Young-diagram inequalities for an SU(4) strip with two sites and one square per cell

For each n ∈ ℤ, the sites aₙ and bₙ have four states (colours), P swaps two sites, and

H = Σₙ [P(aₙ, bₙ) + P(bₙ, aₙ₊₂) + P(aₙ, aₙ₊₁)].

Bound the ground-state energy per cell, e, in exact rationals.

Bounds and percentage ranges are rounded outwards (lower ends down, upper ends up), but values after ≈ are rounded to the nearest. The gap and percentages come from the printed bounds.

Averaged over n, let x = ⟨P(aₙ, bₙ) + P(bₙ, aₙ₊₂)⟩/2 and y = ⟨P(aₙ, aₙ₊₁)⟩, so that e = 2x + y. A block here is two groups of sites, with one coupling inside each and one between them. The sum P(A) of all swaps in a group equals Σ(column − row) over the boxes of its Young diagram, which has at most four rows and is written by row lengths. The swaps across are P(A; B) = P(A ∪ B) − P(A) − P(B), and α⊗β → γ gives the diagrams of A, B and A ∪ B. A block's lowest level, averaged over its images under the lattice's symmetries, is a linear inequality on the means, and a linear program combines these.

Single bonds give x ≥ −1 and y ≥ −1, so e ≥ −2 − 1 = −3. Such blocks of three or four gain nothing in x and y alone.

Blocks of five sites:
- P(b₁, a₂, b₃, a₄; a₃) is least for [211]⊗[1] → [2111], at −5 + 2 = −3, so x + y ≥ −3/2 (the last optimum had −2).
Then e = x + (x + y) ≥ −1 − 3/2 = −5/2 = −2.5. An optimal point is x = −1, y = −1/2. Such blocks of six gain nothing in x and y alone.

Bring in the uncoupled p = ⟨P(aₙ, aₙ₊₂)⟩, which must cancel in the end:
- P(a₁, b₁, a₂, b₃, a₄; a₃) is least for [221]⊗[1] → [2211], at −5 + 2 = −3, tied with [311]⊗[1] → [3111], so 2x + 2y + p ≥ −3.
- 2P(a₁, a₃; b₁) − P(a₁, a₃) is least for [11]⊗[1] → [111], at 2(−3 + 1) − (−1) = −3, tied with [2]⊗[1] → [21], so 4x − p ≥ −3.
Then e = (1/2)(x + y) + (1/4)(2x + 2y + p) + (1/4)(4x − p) ≥ −3/4 − 3/4 − 3/4 = −9/4 = −2.25. An optimal point is x = −3/4, y = −3/4, p = 0.

Bring in the uncoupled q = ⟨P(bₙ, aₙ₊₁)⟩, r = ⟨P(aₙ, bₙ₊₁) + P(bₙ, aₙ₊₃)⟩/2 and t = ⟨P(bₙ, bₙ₊₂)⟩, which must cancel in the end:
- 4P(b₁, a₂, b₃, a₄; a₃) − P(b₁, a₂, b₃, a₄) is least for [211]⊗[1] → [2111], at 4(−5 + 2) − (−2) = −10, tied with [31]⊗[1] → [311] and [4]⊗[1] → [41], so 8x + 8y − p − 2q − 2r − t ≥ −10.
- 3P(a₁, b₃, a₄; b₁, a₂, a₃) + 2P(b₁, a₂, a₃) is least for [21]⊗[21] → [2211], at 3(−5 − 0 − 0) + 2×0 = −15, tied with [3]⊗[111] → [3111], so 8x + 8y + 6p + 2q + 6r + 3t ≥ −15.
- P(b₁, a₂, b₂, b₃, a₄; a₃) is least for [221]⊗[1] → [2211], at −5 + 2 = −3, tied with [311]⊗[1] → [3111], so 2x + 2y + q ≥ −3.
Then e = (7/34)(2x + 2y + p) + (3/68)(8x + 8y − p − 2q − 2r − t) + (1/68)(8x + 8y + 6p + 2q + 6r + 3t) + (1/17)(2x + 2y + q) + (1/4)(4x − p) ≥ −21/34 − 15/34 − 15/68 − 3/17 − 3/4 = −75/34 ≈ −2.2059. An optimal point is x = −27/34, y = −21/34, p = −3/17, q = −3/17, r = 0, t = −13/17.

All two-group blocks of up to six among seven consecutive sites (ordered a₁, b₁, a₂, …), with 10 unknowns, give e ≥ −255/116 ≈ −2.1983 from 9 inequalities, a separate certificate that is not printed. The uncoupled p, q, r and t were picked with hindsight, by trying subsets of the means in this program's certificate.

From above, take products of antisymmetrized blocks. A swap is −1 inside one, and between blocks its mean is the chance of equal colours. Periods of 1, 2, 3 and 4 cells were searched.
- Single sites, repeated every two cells: give colour 1 to a₁, b₂ and colour 2 to b₁, a₂. Then x = 0 and y = 0, so e ≤ 0.
- Pairs, repeated every four cells: antisymmetrize a₁b₁ in colours {1, 2}, a₂b₂ in colours {3, 4}, a₃b₃ in colours {3, 4} and a₄b₄ in colours {1, 2}. Then x = (−4×1 + 4×0)/8 = −1/2 and y = (2×0 + 2×1/2)/4 = 1/4, so e ≤ −3/4 = −0.75.
- Up to four sites, repeated every two cells: antisymmetrize a₁b₁a₂b₂ in a singlet. Then x = (−2×1 + 2×1/4)/4 = −3/8 and y = (−1 + 1/4)/2 = −3/8, so e ≤ −9/8 = −1.125.

Numerically, weighted clusters of 8 sites certify e ≥ −1.978 (0.7 s), and a matrix-product state of bond dimension 32 certifies e ≤ −1.629 (8 s). The gap between the rational bounds −255/116 (from all two-group blocks) and −9/8 is 1.07, about 45% of the best upper bound's depth below the infinite-temperature energy of 0.75. By the numerical bounds, the rational lower bound's own error is 20 to 54% of that gap.

The matrix-product state has x = −0.642, y = −0.346, p = 0.105, q = −0.012, r = 0.104 and t = −0.162 (uncertified).

With coupling J on the y bonds, e = 2x + Jy. Leaving out the uncoupled pairs, the inequalities above give:

J | optimal x, y | e ≥
0 to 2 | −1, −1/2 | −2 − (1/2)J
2 to 4 | −1/2, −1 | −1 − J